A lower bound worked in full for NSeN, (4e, 4o)

The model geometry is linear, with these bond lengths in Å: each N–Se 1.61. H is the Coulomb Hamiltonian of 4 electrons in the 4 natural orbitals of a ¹Ag CASSCF/def2-SVP solution, with 22 inner orbitals (8 ag, 1 b₁g, 1 b₂g, 1 b₃g, 5 b₁u, 3 b₂u, 3 b₃u) kept full.

Orbitals (D2h labels; main atomic weights):
1 (b₂g), 2 (b₃g): nonbonding π; N 2p 96%
3 (b₂u), 4 (b₃u): π*(N–Se); N 2p 63%, Se 4p 36%

With E_pq = Σ_σ a†_pσ a_qσ, and leaving out the constant energy of the nuclei and inner orbitals, H = Σ h_pq E_pq + ½ Σ (pq|rs)(E_pq E_rs − δ_qr E_ps). The integrals below, rounded to whole millihartrees (mEh), define this finite model, whose lower bounds say nothing about the continuum. Those not related to them by permutation symmetry are zero.
h₁₁ = −1544, h₂₂ = −1544, h₃₃ = −1279, h₄₄ = −1279
(11|11) = 407, (22|22) = 407, (33|33) = 404, (44|44) = 404, (11|22) = 376, (11|33) = 369, (11|44) = 396, (22|33) = 396, (22|44) = 369, (33|44) = 374
(12|12) = 16, (13|13) = 11, (14|14) = 164, (23|23) = 164, (24|24) = 11, (34|34) = 15
(12|34) = 13, (13|24) = 11, (14|23) = 141

Enclose its lowest singlet energy E by a trial state and a certificate short enough to check.

Energy bounds are rounded outwards (lower ones down, upper ones up), and floors on eigenvalues and the certificate's constant are rounded down. Gaps come from the printed energies.

The determinant Φ with occupations |2200⟩ has E₀ = 2h₁₁ + 2h₂₂ + (11|11) + (22|22) + 4(11|22) − 2(12|12) = −3890. These orthogonal functions have its spin:
E₃₂E₄₁Φ, with squared norm 4 and coupling to Φ −2(13|24) + 4(14|23) = 542
E₃₂²Φ/2, with coupling to Φ (23|23) = 164, lies −2h₂₂ + 2h₃₃ − (22|22) + (33|33) − 4(11|22) + 4(11|33) + 2(12|12) − 2(13|13) = 509 above it
E₄₁²Φ/2, with coupling to Φ (14|14) = 164
E₃₁²E₄₂²Φ/4, with coupling to Φ 0
On Φ and these, H − E₀ has the lower triangle [0; 542, 3302; 164, 538, 509; 164, 538, 0, 509; 0, 542, 164, 164, 1048]. The coefficients 1, −0.1, −0.2, −0.2, 0.1 give E ≤ −3890 − 136.3/1.13 ≤ −4010.61. Full CI, which is numerically exact, gives E ≤ −4013.206, so the correlation energy E₀ − E is 123.206 mEh.

On 4 electrons, H is a sum over pairs of K = (h + h′)/3 + v, where h and h′ act on the pair's two electrons and v is their repulsion. A singlet has on average 3 singlet and 3 triplet pairs. Each costs at least K's lowest eigenvalue for its spin (the D condition). The normalized pair 11 has 2×(−1544)/3 + 407 = −622.3, and 12 has (−1544 − 1544)/3 + 376 ± 16. Here are K's blocks, as rounded lower triangles, each with a floor on its eigenvalues that was proved by exact elimination.
Singlet 11, 22, 33, 44: [−622.3; 16.0, −622.3; 11.0, 164.0, −448.7; 164.0, 11.0, 15.0, −448.7] ≥ −727.2
Singlet 12, 34: [−637.3; 152.0, −463.7] ≥ −725.6
Singlet 13, 24: [−561.0; 154.0, −561.0] ≥ −715.0
Singlet 14, 23: [−381.0; 24.0, −381.0] ≥ −405.0
Triplet 12, 34: [−669.3; −130.0, −493.7] ≥ −738.4
Triplet 13, 24: [−583.0; −128.0, −583.0] ≥ −711.0
Triplet 14, 23: [−709.0; 2.0, −709.0] ≥ −711.0
So E ≥ −3×727.2 − 3×738.4 = −4396.8, a gap of 311% of the correlation energy.

Holes give the Q condition. The full shell has the Fock elements F₁₁ = −1544 + 407 + 2×376 − 16 + 2×369 − 11 + 2×396 − 164 = 954, F₂₂ = −1544 + 407 + 2×376 − 16 + 2×396 − 164 + 2×369 − 11 = 954, F₃₃ = −1279 + 404 + 2×369 − 11 + 2×396 − 164 + 2×374 − 15 = 1213 and F₄₄ = −1279 + 404 + 2×396 − 164 + 2×369 − 11 + 2×374 − 15 = 1213, and the energy tr(h + F) = −1312. Its 4 holes have −F for h and the same repulsion, and form 3 singlet and 3 triplet pairs.
Singlet 11, 22, 33, 44: [−229.0; 16.0, −229.0; 11.0, 164.0, −404.7; 164.0, 11.0, 15.0, −404.7] ≥ −508.6
Singlet 12, 34: [−244.0; 152.0, −419.7] ≥ −507.5
Singlet 13, 24: [−342.3; 154.0, −342.3] ≥ −496.4
Singlet 14, 23: [−162.3; 24.0, −162.3] ≥ −186.4
Triplet 12, 34: [−276.0; −130.0, −449.7] ≥ −519.2
Triplet 13, 24: [−364.3; −128.0, −364.3] ≥ −492.4
Triplet 14, 23: [−490.3; 2.0, −490.3] ≥ −492.4
So E ≥ −1312 − 3×508.6 − 3×519.2 = −4395.4, a gap of 310%.

Subtracting squares first does better. Let γ_pq = ⟨E_pq⟩ and Γ_pq,rs = Σ_στ ⟨a†_pσ a†_qτ a_sτ a_rσ⟩ = Γ_qp,sr = Γ_rs,pq in a real state, so that ⟨H⟩ = Σ h_pq γ_pq + ½ Σ (pr|qs) Γ_pq,rs. ‖B‖² is ⟨B†B⟩ summed over any spin components, P†_pq = a†_p↑a†_q↓ + a†_q↑a†_p↓ (one term if p = q), and σ_pq = a†_p σ a_q with Pauli's matrices.
s₁ = ‖E₁₄ + E₂₃ + 0.42E₃₂ + 0.42E₄₁‖² = 0.1764γ₁₁ + 0.1764γ₂₂ + γ₃₃ + γ₄₄ + 1.1764Γ₁₄,₄₁ + 1.1764Γ₂₃,₃₂ + 0.84Γ₁₁,₄₄ + 1.68Γ₁₂,₄₃ + 2.3528Γ₁₃,₄₂ + 0.84Γ₂₂,₃₃
s₂ = ‖P†₁₁ + P†₂₂ + 0.24P†₃₃ + 0.24P†₄₄‖² = 2.1152 − γ₁₁ − γ₂₂ − 0.0576γ₃₃ − 0.0576γ₄₄ + 0.5Γ₁₁,₁₁ + 0.5Γ₂₂,₂₂ + 0.0288Γ₃₃,₃₃ + 0.0288Γ₄₄,₄₄ + Γ₁₁,₂₂ + 0.24Γ₁₁,₃₃ + 0.24Γ₁₁,₄₄ + 0.24Γ₂₂,₃₃ + 0.24Γ₂₂,₄₄ + 0.0576Γ₃₃,₄₄
s₃ = ‖E₁₃ + E₂₄‖² = γ₃₃ + γ₄₄ + Γ₁₃,₃₁ + Γ₂₄,₄₂ + 2Γ₁₄,₃₂
s₄ = ‖σ₁₄ + σ₂₃ − 0.34σ₃₂ − 0.34σ₄₁‖² = 0.3468γ₁₁ + 0.3468γ₂₂ + 3γ₃₃ + 3γ₄₄ − 2.2312Γ₁₄,₁₄ − 1.1156Γ₁₄,₄₁ − 2.2312Γ₂₃,₂₃ − 1.1156Γ₂₃,₃₂ + 2.04Γ₁₁,₄₄ + 2.72Γ₁₂,₃₄ + 1.36Γ₁₂,₄₃ − 4.4624Γ₁₃,₂₄ − 2.2312Γ₁₃,₄₂ + 2.04Γ₂₂,₃₃
s₅ = ‖E₁₄ − E₂₃ + 0.03E₃₂ − 0.03E₄₁‖² = 0.0009γ₁₁ + 0.0009γ₂₂ + γ₃₃ + γ₄₄ + 1.0009Γ₁₄,₄₁ + 1.0009Γ₂₃,₃₂ − 0.06Γ₁₁,₄₄ + 0.12Γ₁₂,₄₃ − 2.0018Γ₁₃,₄₂ − 0.06Γ₂₂,₃₃
s₆ = ‖E₁₂ + E₂₁ + 0.83E₃₄ + 0.83E₄₃‖² = γ₁₁ + γ₂₂ + 0.6889γ₃₃ + 0.6889γ₄₄ + 2Γ₁₂,₂₁ + 1.3778Γ₃₄,₄₃ + 2Γ₁₁,₂₂ + 3.32Γ₁₃,₂₄ + 3.32Γ₁₄,₂₃ + 1.3778Γ₃₃,₄₄
s₇ = ‖E₁₂ − E₂₁ + 0.8E₄₃ − 0.8E₃₄‖² = γ₁₁ + γ₂₂ + 0.64γ₃₃ + 0.64γ₄₄ + 2Γ₁₂,₂₁ + 1.28Γ₃₄,₄₃ − 2Γ₁₁,₂₂ + 3.2Γ₁₃,₂₄ − 3.2Γ₁₄,₂₃ − 1.28Γ₃₃,₄₄
s₈ = ‖P†₂₂ − P†₁₁ + 0.21P†₃₃ − 0.21P†₄₄‖² = 2.0882 − γ₁₁ − γ₂₂ − 0.0441γ₃₃ − 0.0441γ₄₄ + 0.5Γ₁₁,₁₁ + 0.5Γ₂₂,₂₂ + 0.02205Γ₃₃,₃₃ + 0.02205Γ₄₄,₄₄ − Γ₁₁,₂₂ − 0.21Γ₁₁,₃₃ + 0.21Γ₁₁,₄₄ + 0.21Γ₂₂,₃₃ − 0.21Γ₂₂,₄₄ − 0.0441Γ₃₃,₄₄

In ⟨H⟩ − 155.9s₁ − 37.1s₂ − 27.1s₃ − 6s₄ − 36.2s₅ − 5s₆ − 11s₇ − 10s₈, these coefficients change:
constant: −2.1152×37.1 − 2.0882×10 ≥ −99.36
γ₁₁: −1544 − 0.1764×155.9 + 37.1 − 0.3468×6 − 0.0009×36.2 − 5 − 11 + 10 ≈ −1542.51
γ₂₂: −1544 − 0.1764×155.9 + 37.1 − 0.3468×6 − 0.0009×36.2 − 5 − 11 + 10 ≈ −1542.51
γ₃₃: −1279 − 155.9 + 0.0576×37.1 − 27.1 − 3×6 − 36.2 − 0.6889×5 − 0.64×11 + 0.0441×10 ≈ −1524.11
γ₄₄: −1279 − 155.9 + 0.0576×37.1 − 27.1 − 3×6 − 36.2 − 0.6889×5 − 0.64×11 + 0.0441×10 ≈ −1524.11
Γ₁₁,₁₁: 203.5 − 0.5×37.1 − 0.5×10 = 179.95
Γ₁₂,₂₁: 16 − 2×5 − 2×11 = −16
Γ₁₃,₃₁: 11 − 27.1 = −16.1
Γ₁₄,₁₄: 396 + 2.2312×6 ≈ 409.39
Γ₁₄,₄₁: 164 − 1.1764×155.9 + 1.1156×6 − 1.0009×36.2 ≈ −48.94
Γ₂₂,₂₂: 203.5 − 0.5×37.1 − 0.5×10 = 179.95
Γ₂₃,₂₃: 396 + 2.2312×6 ≈ 409.39
Γ₂₃,₃₂: 164 − 1.1764×155.9 + 1.1156×6 − 1.0009×36.2 ≈ −48.94
Γ₂₄,₄₂: 11 − 27.1 = −16.1
Γ₃₃,₃₃: 202 − 0.0288×37.1 − 0.02205×10 ≈ 200.71
Γ₃₄,₄₃: 15 − 1.3778×5 − 1.28×11 ≈ −5.97
Γ₄₄,₄₄: 202 − 0.0288×37.1 − 0.02205×10 ≈ 200.71
Γ₁₁,₂₂: 16 − 37.1 − 2×5 + 2×11 + 10 = 0.9
Γ₁₁,₃₃: 11 − 0.24×37.1 + 0.21×10 ≈ 4.2
Γ₁₁,₄₄: 164 − 0.84×155.9 − 0.24×37.1 − 2.04×6 + 0.06×36.2 − 0.21×10 ≈ 11.97
Γ₁₂,₃₄: 22 − 2.72×6 = 5.68
Γ₁₂,₄₃: 282 − 1.68×155.9 − 1.36×6 − 0.12×36.2 ≈ 7.58
Γ₁₃,₂₄: 26 + 4.4624×6 − 3.32×5 − 3.2×11 ≈ 0.97
Γ₁₃,₄₂: 282 − 2.3528×155.9 + 2.2312×6 + 2.0018×36.2 ≈ 1.05
Γ₁₄,₂₃: 26 − 3.32×5 + 3.2×11 = 44.6
Γ₁₄,₃₂: 22 − 2×27.1 = −32.2
Γ₂₂,₃₃: 164 − 0.84×155.9 − 0.24×37.1 − 2.04×6 + 0.06×36.2 − 0.21×10 ≈ 11.97
Γ₂₂,₄₄: 11 − 0.24×37.1 + 0.21×10 ≈ 4.2
Γ₃₃,₄₄: 15 − 0.0576×37.1 − 1.3778×5 + 1.28×11 + 0.0441×10 ≈ 20.5
Sharing each, unrounded, among its equal moments gives new integrals, and a new K.
Singlet 11, 22, 33, 44: [−668.44; 0.90, −668.44; 4.20, 11.97, −614.65; 11.97, 4.20, 20.50, −614.65] ≥ −671.03
Singlet 12, 34: [−668.34; 6.63, −648.04] ≥ −670.32
Singlet 13, 24: [−669.31; 1.01, −669.31] ≥ −670.32
Singlet 14, 23: [−661.76; 6.20, −661.76] ≥ −667.96
Triplet 12, 34: [−636.34; −0.95, −636.10] ≥ −637.19
Triplet 13, 24: [−637.11; −0.04, −637.11] ≥ −637.15
Triplet 14, 23: [−563.88; 38.40, −563.88] ≥ −602.28
So E ≥ −99.36 − 3×671.03 − 3×637.19 = −4024.02, a gap of 8.8%, and with the short trial state −4024.02 ≤ E ≤ −4010.61.

What each square buys, with the weights optimized afresh each time:
square | E ≥ with those up to it | E ≥ with all but it
s₁ | −4052.8 | −4384
s₂ | −4034.2 | −4043.3
s₃ | −4031.7 | −4027.2
s₄ | −4029.2 | −4026.8
s₅ | −4027.5 | −4028.0
s₆ | −4025.6 | −4026.0
s₇ | −4022.6 | −4025.4
s₈ | −4021.0 | −4022.6

A semidefinite program over all squares of aa, a†a† and a†a (DQG) certifies −4019.48 (a gap of 5.1%, in 0.06 s). Adding T1 and T2′, the sums of two squares of cubic operators whose three-electron terms cancel, gives −4015.38 (a gap of 1.8%, in 0.2 s).